A bulk exciton with Rashba coupling in both bands

In effective atomic units, H = ½p² + ½(σ_xp_y − σ_yp_x) + 0.4(τ_xp_y − τ_yp_x) − 1/r describes the relative motion at zero total momentum, with Pauli matrices σ and τ for the two carriers and no exchange. Enclose E, the lowest level with J_z = L_z + (σ_z + τ_z)/2 = 0, odd parity under x → −x combined with σ_xτ_x and odd parity in z, in the 3D continuum.

Bounds are rounded outwards (lower ones down, upper ones up), and each ε up to which W ≥ 0 is proved is rounded down. Gaps and percentages come from the printed numbers.

The mirror parity makes the two helicities opposite, so the couplings subtract. Without the attraction, H₀ has in this sector the lowest band ½p² − √((0.1p_y)² + (0.1p_x)²). Its minimum is at |p| = 0.1, where the energy is E₀ = −0.1²/2 = −0.005. Below, a label (m, spin) stands for its normalized projection on the mirror sector.

Absorbing the coupling into a matrix gauge field costs at most (0.81 + 0.81)/2, so the diamagnetic inequality in z > 0 gives E ≥ −0.125 − 0.81 = −0.935. Giving 0.415p² to the attraction puts its lowest level in this sector, n = 2, at −0.125/0.83. Then the band of H₀ − 0.415p² starts at −0.1²/0.34 = −1/34. Together, E ≥ −0.1801. From above, the trial function r e^(−λr) with nℓ, m, spin = 2p, 0, ↑↓ has ⟨H⟩ = 0.5λ² − 0.5λ, and λ = 0.5 gives E ≤ −0.125.

To prove E ≥ ε, show that H − ε has no negative eigenvalue. For a share t of the kinetic energy, write H − ε = [t(p² + λ²)/2 − 1/r] + W. The bracket is diagonal in the Sturmians, which are Coulomb functions with the common exponent λ and ⟨1/r⟩ = 1. Its entries are tλn − 1, with n = radial nodes + ℓ + 1, so only the first few are negative. If W ≥ 0, then W ≥ WP(PWP)⁻¹PW for any projector P (Aronszajn), and with P on a few Sturmians that leaves a finite matrix. For one function φ, with w = ⟨s, Wφ⟩ on each Sturmian s, the determinant changes sign, so that one negative eigenvalue is lifted, if ⟨φ, Wφ⟩ + Σw²/(tλn − 1) < 0. Sturmians left out of a table have w = 0.

Take t = 0.848, λ = 0.5 and ε = −0.1391. Then the band of H₀ − 0.424p² starts at −0.1²/0.304 = −5/152. That is at least ε + tλ²/2 = −0.0331, so W ≥ 0. For the single Sturmian φ with nℓ, m, spin = 2p, 0, ↑↓,
  Wφ = [0.152/r + 0.0141 + ½(σ_xp_y − σ_yp_x) + 0.4(τ_xp_y − τ_yp_x)]φ.
The table has each operator's element between s and φ at λ = 1. By scaling, w is their sum with the weights 0.0141/0.5 = 0.0282, 0.5 and 0.4, plus 0.152 for s = φ.
s (nℓ, m, spin) | overlap | σ_xp_y − σ_yp_x | τ_xp_y − τ_yp_x | w | tλn − 1 | w²/(tλn − 1)
2p, 0, ↑↓ | 2 | 0 | 0 | 0.2084 | −0.152 | −0.2857
3p, 0, ↑↓ | −1 | 0 | 0 | −0.02820 | 0.272 | 0.002924
3d, 1, ↓↓ | 0 | −√2 | √2 | −0.1414 | 0.272 | 0.07351
The last column and ⟨φ, Wφ⟩ = 0.2084 add up to −8.7e-4 < 0. That lifts the bracket's only negative entry, so E ≥ −0.1391.

A mixture φ = Σ c·s does better, at t = 0.83, λ = 0.5 and ε = −0.135. Then the band of H₀ − 0.415p² starts at −0.1²/0.34 = −1/34. That covers ε + tλ²/2 = −0.03125. With ⟨X⟩ for ⟨s, Xφ⟩ at λ = 0.5,
  w = ⟨s, Wφ⟩ = 0.085·n·c + 0.01⟨1⟩ + 0.5⟨σ_xp_y − σ_yp_x⟩ + 0.4⟨τ_xp_y − τ_yp_x⟩.
s (nℓ, m, spin) | c | ⟨1⟩ | ⟨σ_xp_y − σ_yp_x⟩ | ⟨τ_xp_y − τ_yp_x⟩ | w | tλn − 1 | w²/(tλn − 1)
2p, 0, ↑↓ | 4 | 16.00 | −1.414 | 1.414 | 0.6986 | −0.17 | −2.871
3p, 0, ↑↓ | 0 | −8.000 | 0 | 0 | −0.08000 | 0.245 | 0.02612
3d, 1, ↓↓ | 1 | 6.000 | −5.657 | 5.657 | −0.2507 | 0.245 | 0.2565
4p, 0, ↑↓ | 0 | 0 | 0.4472 | −0.4472 | 0.04472 | 0.66 | 0.0030
4d, 1, ↓↓ | 0 | −2.449 | 0 | 0 | −0.02449 | 0.66 | 9.1e-4
4f, 0, ↑↓ | 0 | 0 | −1.342 | 1.342 | −0.1342 | 0.66 | 0.02729
Here Σ cw = 2.544 and the last column sums to −2.557. Their total is negative, so E ≥ −0.135.

Now P takes all Sturmians with n ≤ N. The upper bound is Rayleigh–Ritz's in the same shells, with its own λ, and both are checked in interval arithmetic.
N | functions | λ | t | lower | upper | gap/binding | seconds, given λ
2 | 1 | 0.55 | 0.77 | −0.1391 | −0.1250 | 0.11 | 0.008
3 | 3 | 0.5 | 0.83 | −0.13462 | −0.13416 | 0.0036 | 0.008
4 | 6 | 0.5 | 0.83 | −0.1344945 | −0.134479 | 1.2e-4 | 0.007
6 | 15 | 0.5 | 0.83 | −0.1344914793 | −0.1344914728 | 5.0e-8 | 0.008
The binding energy obeys 0.1294914728 ≤ E₀ − E ≤ 0.1294914793, and relative gaps use its lower end. The earlier lower bounds fall short of the best upper one by 618% (diamagnetic inequality), 35% (shared kinetic energy), 3.6% (one-function projection) and 0.39% (mixture).

Perturbation theory from −1/8 adds −0.01 (ℓ = 2) at second order. Its total, −0.135000, is below the best lower bound by 0.39% of the binding energy.

At N = 4 and λ = 0.5, a small t leaves more Sturmians with tλn < 1, and a large t makes W ≥ 0 fail sooner:
t | 1/(tλ) | W ≥ 0 is proved up to ε = | lower
0.08 | 25.0 | −0.0155 | none found
0.2 | 10.0 | −0.0313 | none found
0.5 | 4.00 | −0.0725 | −0.134552
0.83 | 2.41 | −0.1332 | −0.1344945
0.91 | 2.20 | −0.1694 | −0.1694

The best Ritz function's moments (uncertified), with the first trial's in brackets, are ⟨1/r⟩ ≈ 0.251 (0.250), ⟨r⟩ ≈ 4.98 (5.00), ⟨σ_xp_y − σ_yp_x⟩ ≈ −0.181 (0), ⟨τ_xp_y − τ_yp_x⟩ ≈ 0.181 (0) and ⟨σ·τ⟩ ≈ −2.62 (−3.00). The weights of ℓ = 1, 2 and 3 are 0.9037, 0.0941 and 0.0021, with the rest at higher ℓ.

Other levels, bounded the same way:
sector | level | lower | upper | level − E ≥ | ≤
J_z = 0, even mirror parity, even in z | 1 | −1.10242 | −1.10239 | −0.96793 | −0.96789
J_z = 0, odd mirror parity, even in z | 1 | −0.50991 | −0.50990 | −0.37542 | −0.37540
J_z = 1, even in z | 1 | −0.96363 | −0.96362 | −0.82914 | −0.82912

The sector's lowest level of H + g(σ_xp_y − σ_yp_x) is concave in g, and its slope is the mean ⟨σ_xp_y − σ_yp_x⟩. So the chords between lower bounds at ±g and E ≤ −0.1344914728 enclose that mean.
g | lower at g | lower at −g | mean ≥ | ≤
0.1 | −0.1592531000 | −0.1250000001 | −0.25 | −0.09
0.01 | −0.1363777292 | −0.1327566797 | −0.189 | −0.173
0.002 | −0.1348568194 | −0.1341321964 | −0.1827 | −0.1796